The Jordan–Wigner solution of the transverse-field Ising model on an open chain of four sites

Each site has a spin ½ with Pauli matrices X, Y, Z, and a string is a product of these. Enclose the lowest eigenvalue E₀ of
  (a) H = −X₁X₂ − X₂X₃ − X₃X₄ − Z₁ − 3Z₂ − 3Z₃ − Z₄
  (b) H = −X₁X₂ − X₂X₃ − X₃X₄ − 3Z₁ − Z₂ − Z₃ − 3Z₄
  (c) H = −2X₁X₂ − 2X₂X₃ − 2X₃X₄ − 3Z₁ − 3Z₂ − 3Z₃ − 3Z₄

Bounds, including intermediate ones, are rounded outwards (lower ones down, upper ones up). Percentages come from the rounded numbers as printed.

(a) Let aⱼ = Z₁⋯Zⱼ₋₁Xⱼ and bⱼ = Z₁⋯Zⱼ₋₁Yⱼ, which all anticommute and square to 1. Then X₁X₂ = ia₂b₁, X₂X₃ = ia₃b₂, X₃X₄ = ia₄b₃, Z₁ = −ia₁b₁, Z₂ = −ia₂b₂, Z₃ = −ia₃b₃, Z₄ = −ia₄b₄. So H = Σ Mⱼₖ iaⱼbₖ. Rotating the a's and the b's separately makes M diagonal, so the levels are Σ ±ε over its singular values ε.

Here M = [[1, 0, 0, 0], [−1, 3, 0, 0], [0, −1, 3, 0], [0, 0, −1, 1]] and MMᵀ = [[1, −1, 0, 0], [−1, 10, −3, 0], [0, −3, 10, −3], [0, 0, −3, 2]], with characteristic polynomial x⁴ − 23x³ + 143x² − 202x + 81 = (x − 1)(x³ − 22x² + 121x − 81). Its roots x = ε² give
  0.88 < ε < 0.89, where x³ − 22x² + 121x − 81 goes from about −0.026 to 1.5
  2.78 < ε < 2.79, where it goes from about 1.7 to −0.50
  3.66 < ε < 3.67, where it goes from about −4.1 to 1.1
  ε² = 1, so ε = 1
The lowest level is at least −0.89 − 1 − 2.79 − 3.67 = −8.35 and at most −8.320.

So −8.350 ≤ E₀ ≤ −8.320, and the gap 2ε to the next level is at least 1.76. The term-by-term bound, −11, is 32% deeper than this lower bound.

(b) Here M = [[3, 0, 0, 0], [−1, 1, 0, 0], [0, −1, 1, 0], [0, 0, −1, 3]] and MMᵀ = [[9, −3, 0, 0], [−3, 2, −1, 0], [0, −1, 2, −1], [0, 0, −1, 10]], with characteristic polynomial x⁴ − 23x³ + 159x² − 298x + 81. Its roots x = ε² give
  0.57 < ε < 0.58, where it goes from about 0.19 to −2.1
  1.55 < ε < 1.56, where it goes from about −2.8 to 1.0
  3.17 < ε < 3.18, where it goes from about 0.29 to −0.13
  3.18 < ε < 3.19, where it goes from about −0.13 to 0.064
The lowest level is at least −0.58 − 1.56 − 3.18 − 3.19 = −8.51 and at most −8.470.

So −8.510 ≤ E₀ ≤ −8.470, and the gap 2ε to the next level is at least 1.14. The term-by-term bound, −11, is 29% deeper than this lower bound.

(c) Here M = [[3, 0, 0, 0], [−2, 3, 0, 0], [0, −2, 3, 0], [0, 0, −2, 3]] and MMᵀ = [[9, −6, 0, 0], [−6, 13, −6, 0], [0, −6, 13, −6], [0, 0, −6, 13]], with characteristic polynomial x⁴ − 48x³ + 750x² − 4240x + 6561. Its roots x = ε² give
  1.56 < ε < 1.57, where it goes from about 28 to −15
  2.78 < ε < 2.79, where it goes from about −0.79 to 33
  3.93 < ε < 3.94, where it goes from about 40 to −14
  4.72 < ε < 4.73, where it goes from about −67 to 120
The lowest level is at least −1.57 − 2.79 − 3.94 − 4.73 = −13.03 and at most −12.990.

So −13.030 ≤ E₀ ≤ −12.990, and the gap 2ε to the next level is at least 3.12. The term-by-term bound, −18, is 38% deeper than this lower bound.